The least kinetic energy at given moments

(a) A state of a particle on the line has ⟨t⟩ = 3/7, ⟨t²⟩ = 17/49, ⟨t³⟩ = 9/49 and ⟨t⁴⟩ = 9/49, where t = tanh x. Bound the least possible value T of ‖∇ψ‖² for such a state, with ‖ψ‖ = 1.
(b) As in (a), with ⟨t⟩ = 3/8, ⟨t²⟩ = 1/4, ⟨t³⟩ = 1/8 and ⟨t⁴⟩ = 7/66.

Bounds are rounded outwards (lower ones down, upper ones up). Gaps and percentages come from the rounded numbers as printed.

(a) Every real W(x) gives T ≥ ⟨W′ − W²⟩. For W = ΣaᵢWᵢ that is a·b − a·Ma, with bᵢ = ⟨Wᵢ′⟩ and Mᵢⱼ = ⟨WᵢWⱼ⟩, and it is largest at Ma = b/2.

Take W₁ = 1:
  b₁ = 0
  M₁₁ = 1
That gains nothing.

Add W₂ = t:
  b₂ = ⟨−t² + 1⟩ = −17/49 + 1 = 32/49
  M₁₂ = ⟨t⟩ = 3/7
  M₂₂ = ⟨t²⟩ = 17/49
The best field is W = 2t − 6/7, so T ≥ (2·(32/49))/2 = 32/49 > 0.65.

Add W₃ = t²:
  b₃ = ⟨−2t³ + 2t⟩ = −18/49 + 6/7 = 24/49
  M₁₃ = ⟨t²⟩ = 17/49
  M₂₃ = ⟨t³⟩ = 9/49
  M₃₃ = ⟨t⁴⟩ = 9/49
The best field is W = 210t²/67 + 89t/67 − 111/67, so T ≥ ((89/67)·(32/49) + (210/67)·(24/49))/2 = 3944/3283 > 1.20.

The given moments are those of ψ = (1 + 3t)φ with φ = sech²x, as follows from (n + 4)⟨tⁿ⁺¹⟩ = n⟨tⁿ⁻¹⟩ under φ². In those averages
  norm = ⟨9t² + 6t + 1⟩ = 9/5 + 1 = 14/5
  kinetic = ⟨81t⁴ + 36t³ − 50t² − 12t + 9⟩ = 243/35 − 10 + 9 = 208/35
so T ≤ (208/35)/(14/5) = 104/49 < 2.13.

So 1.20 ≤ T ≤ 2.13, a gap of 44% of the upper bound. The successive lower bounds 0.65 and 1.20 reach 31% and 56% of it.

(b) Take W₁ = 1:
  b₁ = 0
  M₁₁ = 1
That gains nothing.

Add W₂ = t:
  b₂ = ⟨−t² + 1⟩ = −1/4 + 1 = 3/4
  M₁₂ = ⟨t⟩ = 3/8
  M₂₂ = ⟨t²⟩ = 1/4
The best field is W = 24t/7 − 9/7, so T ≥ ((24/7)·(3/4))/2 = 9/7 > 1.28.

Add W₃ = t²:
  b₃ = ⟨−2t³ + 2t⟩ = −1/4 + 3/4 = 1/2
  M₁₃ = ⟨t²⟩ = 1/4
  M₂₃ = ⟨t³⟩ = 1/8
  M₃₃ = ⟨t⁴⟩ = 7/66
The best field is W = 33t²/8 + 9t/4 − 15/8, so T ≥ ((9/4)·(3/4) + (33/8)·(1/2))/2 = 15/8 > 1.87.

The given moments are those of ψ = (1 + 3t)φ with φ = sech³x, as follows from (n + 6)⟨tⁿ⁺¹⟩ = n⟨tⁿ⁻¹⟩ under φ². In those averages
  norm = ⟨9t² + 6t + 1⟩ = 9/7 + 1 = 16/7
  kinetic = ⟨144t⁴ + 72t³ − 63t² − 18t + 9⟩ = 48/7 − 9 + 9 = 48/7
so T ≤ (48/7)/(16/7) = 3.

So 1.87 ≤ T ≤ 3.00, a gap of 38% of the upper bound. The successive lower bounds 1.28 and 1.87 reach 43% and 62% of it.